10 repelling beads joined by 15 springs

Classical beads a to j move in a plane. Each of the springs ab, bc, cd, ch, cj, de, di, dj, ef, eh, ei, fg, hi, hj, ij has the energy r²/2, and each of the 45 pairs of beads adds 1/r, r being their distance. Springs can cross. Enclose the lowest energy E₀.

Bounds are rounded outwards (lower ones down, upper ones up), the best c down, and energies in other dimensions up. Unless stated otherwise, gaps come from the printed bounds.

For any w > 0, 1/r ≥ m(w) − wr²/2 with m = (3/2)w^(1/3), and equality at w = 1/r³. Giving each pair a weight w leaves Σ m(w) plus a quadratic form in the positions, with the matrix Ω = L − L(w), where L is the springs' graph Laplacian and L(w) that of the weights. So Ω ⪰ 0 proves E₀ ≥ Σ m(w).

Equal weights. The degrees are 1, 2, 4, 4, 4, 2, 1, 4, 4, 4, and det(λ − L) = λ(λ − 4)(λ⁴ − 12λ³ + 46λ² − 60λ + 14)(λ⁴ − 14λ³ + 64λ² − 104λ + 40). Its lowest nonzero root, 0.29507, must cover the eigenvalue 10w of L(w), so w = 0.0295 (rounded down) and E₀ ≥ 20.85.

Paths. There are 15, 12, 10, 5, 2, 1 pairs at graph distances D = 1, 2, 3, 4, 5, 6. Try w = c/D³. By Cauchy–Schwarz a pair's r² is at most D times the sum of r² along a shortest path, so it loads each spring there by c/D², shared equally among such paths. The loads, divided by c, are
bc ef: 1 + 4/4 + 5/9 + 3/16 + 2/25 + 1/36 = 2.8508
cd ch de eh: 1 + (25/12)/4 + (7/3)/9 + (11/6)/16 + 1/25 + (1/2)/36 = 1.9486
ab fg: 1 + 1/4 + 3/9 + 2/16 + 1/25 + 1/36 = 1.7761
cj ei: 1 + (4/3)/4 + (4/3)/9 + (1/3)/16 = 1.5023
ij: 1 + (2/3)/4 + (2/3)/9 + (2/3)/16 = 1.2824
di dj hi hj: 1 + (7/12)/4 + (1/3)/9 + (1/3)/16 = 1.2037
Loads up to 1 keep Ω ⪰ 0, so c ≈ 0.3508. The unrounded c gives m ≈ 1.0579, 0.5289, 0.3526, 0.2645, 0.2116, 0.1763 and E₀ ≥ 27.66. Testing Ω directly allows c = 0.4611, for 30.30.

Free weights. E is convex in the Gram matrix of the beads, so its minimum in 9 dimensions is easy to find, and its unrounded distances give the best w, here rounded down.
pairs | D | r | w | m | r in 2D
ab fg | 1 | 1.183 | 0.604 | 1.2680 | 1.18
bc ef | 1 | 1.523 | 0.283 | 0.9848 | 1.50
cd ch de eh | 1 | 1.324 | 0.43 | 1.1322 | 1.54
cj ei | 1 | 1.072 | 0.811 | 1.3988 | 0.85
di dj hi hj | 1 | 1.036 | 0.9 | 1.4482 | 0.90
ij | 1 | 1.062 | 0.834 | 1.4119 | 1.00
ac eg | 2 | 2.705 | 0.0505 | 0.5544 | 2.68
bd bh df fh | 2 | 2.766 | 0.0472 | 0.5421 | 2.95
bj fi | 2 | 2.467 | 0.0666 | 0.6080 | 2.35
ce | 2 | 2.337 | 0.0783 | 0.6417 | 2.70
ci ej | 2 | 1.906 | 0.144 | 0.7862 | 1.85
dh | 2 | 1.182 | 0.605 | 1.2687 | 1.49
ad ah dg gh | 3 | 3.929 | 0.0164 | 0.3811 | 4.10
aj gi | 3 | 3.619 | 0.021 | 0.4138 | 3.53
be cf | 3 | 3.820 | 0.0179 | 0.3924 | 4.20
bi fj | 3 | 3.415 | 0.0251 | 0.4392 | 3.35
ae cg | 4 | 4.991 | 0.00804 | 0.3005 | 5.38
ai gj | 4 | 4.592 | 0.0103 | 0.3264 | 4.53
bf | 4 | 5.253 | 0.0069 | 0.2856 | 5.71
af bg | 5 | 6.398 | 0.00381 | 0.2343 | 6.88
ag | 6 | 7.526 | 0.00234 | 0.1991 | 8.06
Ω has the diagonal 0.267, 0.898, 1.747, 0.608, 1.747, 0.898, 0.267, 0.608, 0.288, 0.288, and exact elimination finds only the positive pivots 0.267, 0.311, 0.414, 0.152, 0.455, 0.335, 0.002, 0.003, 0.02. So E₀ ≥ 33.23. Weights of 14 digits (<0.01 s) give 33.24, and with the best of 150 descents in 2D,
33.24 ≤ E₀ ≤ 33.77.

Relative to the upper bound, the gap is 38% with equal weights, 18% with paths, 10% with the best c and 1.6% with free weights. The relaxed optimum spans 3 dimensions (numerically), with Σx² = 45.4, 3.12, 0.699 along its principal axes. The trial has Σx² = 52.9, 1.11. Of the gap, from unrounded values, 3.6% is the quadratic form Ω, and the tangents lose 96.4%, led by the rows of cj (27.5%), cd (22.2%) and di (21.6%). The best energies found in 1D (37.83) and in 3D (33.25) obey the same bound.